Three spin-½ fermions in a row of four wells, in one dimension

Three spin-½ fermions (ħ = m = 1) move in the continuum on the whole line, in the potential v(x) = −6 exp(−(x + 4)²/0.5625) − 7 exp(−(x + 1)²/0.5625) − 6 exp(−(x − 1)²/0.5625) − 6 exp(−(x − 4)²/0.5625). They have the Rydberg-dressed repulsion w(r) = 2/[1 + (r/2)⁶]. E is the lowest doublet, and E′ the lowest quartet.

Bounds, including those on v and orbital energies, are rounded outwards (lower ones down, upper ones up). Gaps come from the printed numbers.

Cutting the line at ±8 with Neumann conditions can only lower E, and v ≥ −0.001 outside. With one, two or three particles out there, their repulsion dropped and the rest bounded as below, the energy is at least −8.919 − 0.001 = −8.920, −4.906 − 2 × 0.001 = −4.908 or −3 × 0.001 = −0.003. So a lower bound for |x| < 8 holds on the whole line, up to −8.920.

Inside the cuts, orbitals 1 to 7 have energies of at least −4.906, −4.075, −4.027, −4.025, −1.700, −0.978, −0.901. Dropping w gives E ≥ −2 × 4.906 − 4.075 = −13.887.

A preliminary trial state gives E ≤ −12.71. Bazley's inequality w ≥ P[P(w + c)⁻¹P]⁻¹P − c holds for any projection P and shift c > 0. If P keeps the orbital products with energy under the cutoff −12.71 + 3c, all others stay at or above −12.71, and a finite matrix gives the bound. Projected singly, the pairs in the orbitals (1,1,2), even or odd under exchange, would trade means for harmonic means:
pair | number | ⟨w⟩ | 1/⟨1/(w + 0.5)⟩ − 0.5
(1,1) even | 1 | 1.959 | 1.927
(1,2) odd | 1.5 | 1.102 − 0.044 ≈ 1.058 | 0.797
(1,2) even | 0.5 | 1.102 + 0.044 ≈ 1.146 | 0.856
First order is about −13.887 + 1.959 + 1.5 × 1.058 + 0.5 × 1.146 ≈ −9.768. The cutoff −11.21 keeps 21 doublets and gives −12.758. The best trial state's main configurations in the first eight orbitals have these uncertified weights.
orbitals | energy | in that matrix's lowest state | in the best trial state
(1,3,4) | −4.906 − 4.027 − 4.025 = −12.958 | 0.8961 | 0.9109
(1,3,3) | −4.906 − 2 × 4.027 = −12.960 | 0.0382 | 0.0283
(1,2,3) | −4.906 − 4.075 − 4.027 = −13.008 | 0.0271 | 0.0272
(1,4,4) | −4.906 − 2 × 4.025 = −12.956 | 0.0361 | 0.0268
(1,2,4) | −4.906 − 4.075 − 4.025 = −13.006 | 0.0021 | 0.0015
(3,4,5) | −4.027 − 4.025 − 1.700 = −9.752 | left out | 0.0014
(1,4,7) | −4.906 − 4.025 − 0.901 = −9.832 | left out | 0.0011
all others | – | 0.0004 | 0.0028

Rayleigh–Ritz with walls at ±8 gives upper bounds, and gaps are relative to w's effect, 1.17.
c | cutoff | Neumann states | lower | upper | gap | time
0.5 | −11.21 | 21 | −12.758 | −12.698 | 5.1% | 30 ms
1 | −9.71 | 52 | −12.727 | −12.712 | 1.3% | 40 ms
2 | −6.71 | 194 | −12.7182 | −12.7150 | 0.27% | 70 ms
3 | −3.71 | 538 | −12.71645 | −12.71599 | 0.039% | 0.22 s
At the fixed cutoff −6.71, c = 0.1 gives −12.7308, c = 1 gives −12.7202, c = 2 gives −12.7182 and c = 2.2 gives only the omitted states' −6.71 − 3 × 2.2 = −13.31. Altogether −12.71645 ≤ E ≤ −12.71599.

The same method encloses the other state.
state | bound without w (inside the cuts) | main orbitals and weight | lower | upper | minus E
lowest quartet | −13.008 | (1,3,4), 97% | −12.716103 | −12.716064 | [−0.000113, 0.000386]

Other repulsions give:
w | E | E′ − E (≥ 0 by Lieb–Mattis)
0.2/[1 + (r/2)⁶] | [−13.63978, −13.63976] | [0.70610, 0.70614]
0.5/[1 + (r/2)⁶] | [−13.34249, −13.34246] | [0.44748, 0.44757]
1/[1 + (r/2)⁶] | [−12.85382, −12.85371] | [0.02033, 0.02061]
3/[1 + (r/2)⁶] | [−12.60627, −12.60547] | [0, 0.00087]